Ground state of 26 particles with the Coulomb repulsion 1/r on an open cylinder

26 identical classical particles lie on the cylinder ρ = 1, 0 ≤ z ≤ 2 (ρ is the distance from the z axis). Each of the 325 pairs adds v = 1/r, with r the straight-line distance. Enclose the lowest energy E₀ over all configurations.

Bounds, including the cost of any other n, are rounded outwards (lower ones down, upper ones up). Gaps come from the printed bounds.

The tangent in r² at r = 2.04 gives v ≥ 0.73529 − 0.058896r² (rounded outwards). All points lie in a ball of squared radius 2, so Σ_pairs r² ≤ 1352, and E₀ ≥ 159.3. A regular 26-gon at ρ = 1 has the distances 0.241, 0.479, 0.709, 0.929, 1.136, 1.326, 1.497, 1.646, 1.771, 1.87, 1.942, 1.985, 2. Unrounded, they give v = 4.15, 2.09, 1.41, 1.08, 0.880, 0.754, 0.668, 0.608, 0.565, 0.535, 0.515, 0.504, 0.500, so E₀ ≤ 365.

The best of 600 numerical descents (point group D2), with its particles grouped by place on the meridian, and with distances and energies from the unrounded positions:
particles | ρ | z | azimuths φ (°) | nearest r | Σv within
10 | 1 | 0 | 0 36 72 108 144 180 216 252 288 324 | 0.617 | 38.6246
6 | 1 | 1 | 57 117 177 237 297 357 | 1 | 10.9641
10 | 1 | 2 | 18 54 90 126 162 198 234 270 306 342 | 0.617 | 38.6246
Pairs between rows add 38.5581 (1 with 2), 41.7313 (1 with 3), 38.5581 (2 with 3). The total, verified and rounded up, gives E₀ ≤ 207.0608.

Let K(x, x′) = Σ_m K_m(s, s′) cos m(φ − φ′), s being the place on the meridian. If each K_m is a positive semidefinite form in a few functions of s, then Σ_ij K, with i = j included, is a sum of squares. Subtracting it and sharing the one-body terms among the pairs gives E₀ ≥ 325 min [v − 2K(x, x′) + W(x) + W(x′)] with W = −K(x, x)/25. With functions adapted to the trial configuration above, a semidefinite program picks K at sampled positions, and the minimum is then bounded rigorously on small cells that cover all positions. Its dual, the relaxed optimum, is a pair distribution that no configuration need have. The table gives its (uncertified) particle count and mean z in zones cut midway between the rows above. Gaps are relative to 26a|v′(a)| = 42.1, with a = 0.617 the median nearest distance.
functions for m = 0, 1, … | relaxed optimum | lower bound | gap | seconds
4 3 2 1 | 11.89 at ≈0, 2.23 at 1, 11.88 at 2 | 189.9 | 41% | 5.3
5 4 3 3 2 | 10.99 at ≈0, 4.03 at 1, 10.98 at 2 | 200.30 | 16% | 5.0
7 5 5 5 4 4 3 | 10.3 at ≈0, 5.4 at 1, 10.3 at 2 | 206.365 | 1.7% | 7.4
9 8 7 7 7 6 6 5 4 3 1 | 10.06 at ≈0, 5.88 at 1, 10.06 at 2 | 207.0463 | 0.034% | 12
11 10 9 9 9 9 8 8 7 6 5 4 3 | 10.05 at ≈0, 5.9 at 1, 10.05 at 2 | 207.0483 | 0.030% | 11

A harmonic costs nothing on a thin ring where its own sum vanishes. On the trial's first row of 10, the unrounded angles give Σ_ij cos m(φ − φ′) = 0, 6×10⁻⁷, 0, 0.0005, 0, 0.001, 0, 9×10⁻⁶, 0, 99.99, 0, 2×10⁻⁵ for m = 1 to 12. Most of the best kernel's gap of 0.0125 is lost in passing from sampled positions to whole cells.

The number n of particles with 0.5 < z < 1.5 is 6 in the trial and 5.9 in the best kernel's relaxed optimum. Once n is fixed, pairs with two, one or no particles there can have separate minima. For n = 6 a new kernel gives 15 × 0.6307467 + 120 × 0.6421988 + 190 × 0.6343561 ≥ 207.0527. One more kernel is made for n = 0 to 5 together and one for n = 7 to 26 together (42 s in all), and each n takes the best bound from any kernel, the earlier ones included:
n | E, at least
0 to 3 | 208.1811
4 | 207.7458
5 | 207.2468
6 | 207.0527
7 | 207.5013
8 | 208.2077
9 to 26 | 208.9030
Every ground state thus has n = 6, and any other n costs at least 0.18 more. In all, 207.0527 ≤ E₀ ≤ 207.0608, a gap of 0.019% against the tangent's 113%.